Delsarte–Yudin bounds for 34 pure states on ℂP⁷ with the frame potential (1 − r²)³

N = 34 pure states of a system with 8 levels act as classical particles. Unit vectors x and y have the distance r = √(1 − |⟨x,y⟩|²). The energy E sums (1 − r²)³ over all 561 pairs, and E₀ is its minimum.

Bounds are rounded outwards (lower ones down, upper ones up). Gaps come from the printed bounds.

With t = |⟨x,y⟩|², a pair has f(t) = t³. The zonal polynomials of ℂP⁷ are P₁ = (8t − 1)/7, P₂ = (45t² − 18t + 1)/28, P₃ = (220t³ − 165t² + 30t − 1)/84, P₄ = (1001t⁴ − 1144t³ + 396t² − 44t + 1)/210, … By the addition theorem, each structure factor S_k = 1 + (1/17) Σ_pairs P_k(t) is a sum of squares. For h = Σ c_k P_k,
E = 578 c₀ − 17 h(1) + Σ_pairs (f − h) + 17 Σ_(k≥1) c_k S_k,
so E₀ ≥ 578 c₀ − 17 h(1) if h ≤ f and c₁, c₂, … ≥ 0.

Where should h touch f? The uniform moments are ⟨t^j⟩ = 1/8, 1/36, … If S₁ to S_m vanished, a particle's 33 partners would have Σ t^j = 34⟨t^j⟩ − 1 = 13/4, −1/18, … up to j = m. Rule m, the Gauss or Radau quadrature for these sums, puts w partners at each root t of a polynomial. As f's derivatives are nonnegative, its Hermite interpolant there is an h ≤ f. Each has c_k ≥ 0, and proves E₀ ≥ 17 Σ w f. The last column is the rule's own 1 + Σ w P_(m+1)(t), which no real configuration can make negative. All entries are calculated from the unrounded t and w.
m | polynomial | t (w) | f(t) | lower bound | S_(m+1)
1 | 132t − 13 | 0.098 (33) | 0.0009552 | 0.5358 | 0.60
At m = 2, the rule has a root outside (0, 1). Rule 1 has S₃ = 1.2, S₄ = 0.92, S₅ = 1.0, S₆ = 1.0, S₇ = 0.99, and nothing negative up to k = 12, so by duality those degrees add nothing.

The tangent at t = 0.1 is, to 7 decimals,
h = 0.001 + 0.03(t − 0.1)
= −0.002 + 0.03t
= 0.00175 + 0.02625 P₁.
Here f − h = (t − 0.1)² f⁽²⁾(ξ)/2 ≥ 0, h(1) = 0.028 and E₀ ≥ 0.535.

The best of 1000 numerical descents has, numerically, 34 inequivalent sites, with t from 0.062 to 0.123. Its verified energy gives 0.5358 ≤ E₀ ≤ 0.5523. Relative to the upper bound, the gap is 3.0% at degree 1.

Of the remaining gap of 0.0165, Σ (f − h) supplies 86.4% (all shares are uncertified, and from unrounded values). Here the trial's pairs are assigned to the relaxed optimum's nearest shell in t:
r | partners, relaxed | partners, trial | share of gap
0.949 | 33.0 | 33 | 86.4%
The S_k supply 13.6%. Forbidding P_k at degree 1 adds the last column to the relative gap. A 0 means zero within the solvers' tolerance.
k | c_k | relaxed S_k | trial S_k | share of gap | loss
1 | 0.0255 | 0 | 0.0051 | 13.6% | 97%

No slack term can exceed the gap, so a ground state has every r ≥ 0.84 (by interval bounds on the last f − h; the trial's least is 0.936) and S₁ ≤ 0.0165/(17c₁) ≤ 0.039.